Young-diagram inequalities for the SU(3) comb on a J₁–J₂ backbone

For each n ∈ ℤ, the sites aₙ and bₙ have three states (colours), P swaps two sites, and

H = Σₙ [P(aₙ, aₙ₊₁) + P(aₙ, bₙ) + P(aₙ, aₙ₊₂)].

Bound the ground-state energy per cell, e, in exact rationals.

Bounds and percentage ranges are rounded outwards (lower ends down, upper ends up), but values after ≈ are rounded to the nearest. The gap and percentages come from the printed bounds.

Averaged over n, let x = ⟨P(aₙ, aₙ₊₁)⟩, y = ⟨P(aₙ, bₙ)⟩ and z = ⟨P(aₙ, aₙ₊₂)⟩, so that e = x + y + z. A block here is two groups of sites, with one coupling inside each and one between them. The sum P(A) of all swaps in a group equals Σ(column − row) over the boxes of its Young diagram, which has at most three rows and is written by row lengths. The swaps across are P(A; B) = P(A ∪ B) − P(A) − P(B), and α⊗β → γ gives the diagrams of A, B and A ∪ B. A block's lowest level is a linear inequality on the means, and a linear program combines these.

Single bonds give x ≥ −1, y ≥ −1 and z ≥ −1, so e ≥ −1 − 1 − 1 = −3. Such blocks of three gain nothing in x, y and z alone.

Blocks of four sites:
- P(a₁, a₄; a₂, a₃) is least for [11]⊗[2] → [211], at −2 + 1 − 1 = −2, tied with [2]⊗[11] → [211] and [2]⊗[2] → [22], so x + z ≥ −1 (the last optimum had −2).
Then e = (x + z) + y ≥ −1 − 1 = −2. An optimal point is x = −1/2, y = −1, z = −1/2.

Blocks of five sites:
- P(a₁, b₂, a₃, a₄; a₂) is least for [22]⊗[1] → [221], at −2 − 0 = −2, tied with [31]⊗[1] → [311], so 2x + y + z ≥ −2 (was −5/2).
- P(a₁, a₂, b₃, a₅; a₃) is least for [22]⊗[1] → [221], at −2 − 0 = −2, tied with [31]⊗[1] → [311], so x + y + 2z ≥ −2 (was −5/2).
Then e = (1/3)(2x + y + z) + (1/3)(x + y + 2z) + (1/3)y ≥ −2/3 − 2/3 − 1/3 = −5/3 ≈ −1.6667. An optimal point is x = −1/3, y = −1, z = −1/3.

Blocks of six sites:
- P(a₁, a₂, b₃, a₄, a₅; a₃) is least for [32]⊗[1] → [321], at 0 − 2 = −2, tied with [41]⊗[1] → [411], so 2x + y + 2z ≥ −2 (was −7/3).
Then e = (1/2)(2x + y + 2z) + (1/2)y ≥ −1 − 1/2 = −3/2 = −1.5. An optimal point is x = 0, y = −1, z = −1/2.

All two-group blocks of up to six among nine consecutive sites (ordered a₁, b₁, a₂, …), with 13 unknowns, stay at −3/2.

From above, take products of antisymmetrized blocks. A swap is −1 inside one, and between blocks its mean is the chance of equal colours. Periods of 1, 2, 3 and 4 cells were searched.
- Single sites, repeated every three cells: give colour 1 to a₁, b₂, b₃, colour 2 to b₁, a₂ and colour 3 to a₃. Then x = 0, y = 0 and z = 0, so e ≤ 0.
- Pairs, repeated every three cells: antisymmetrize a₁b₁ in colours {1, 2}, a₂b₂ in colours {1, 3} and a₃b₃ in colours {2, 3}. Then x = 1/4, y = −1 and z = 1/4, so e ≤ −1/2 = −0.5.
- Up to three sites: nothing lower was found.

Numerically, weighted clusters of 9 sites certify e ≥ −1.270 (2 s), and a matrix-product state of bond dimension 32 certifies e ≤ −0.983 (4 s). The gap between the rational bounds −3/2 and −1/2 is 1.00, about 50% of the best upper bound's depth below the infinite-temperature energy of 1. By the numerical bounds, the rational lower bound's own error is 23 to 52% of that gap.

The matrix-product state has x = −0.194, y = −0.661 and z = −0.128 (uncertified).

With coupling J on the z bonds, e = x + y + Jz. Other blocks then matter too:
- P(a₁, b₂, a₃; a₂) is least for [21]⊗[1] → [211], at −2 − 0 = −2, so 2x + y ≥ −2.

J | optimal x, y, z | e ≥
0 to 1 | −1/2, −1, 0 | −3/2
1 to 2 | 0, −1, −1/2 | −1 − (1/2)J
2 to 4 | 0, 0, −1 | −J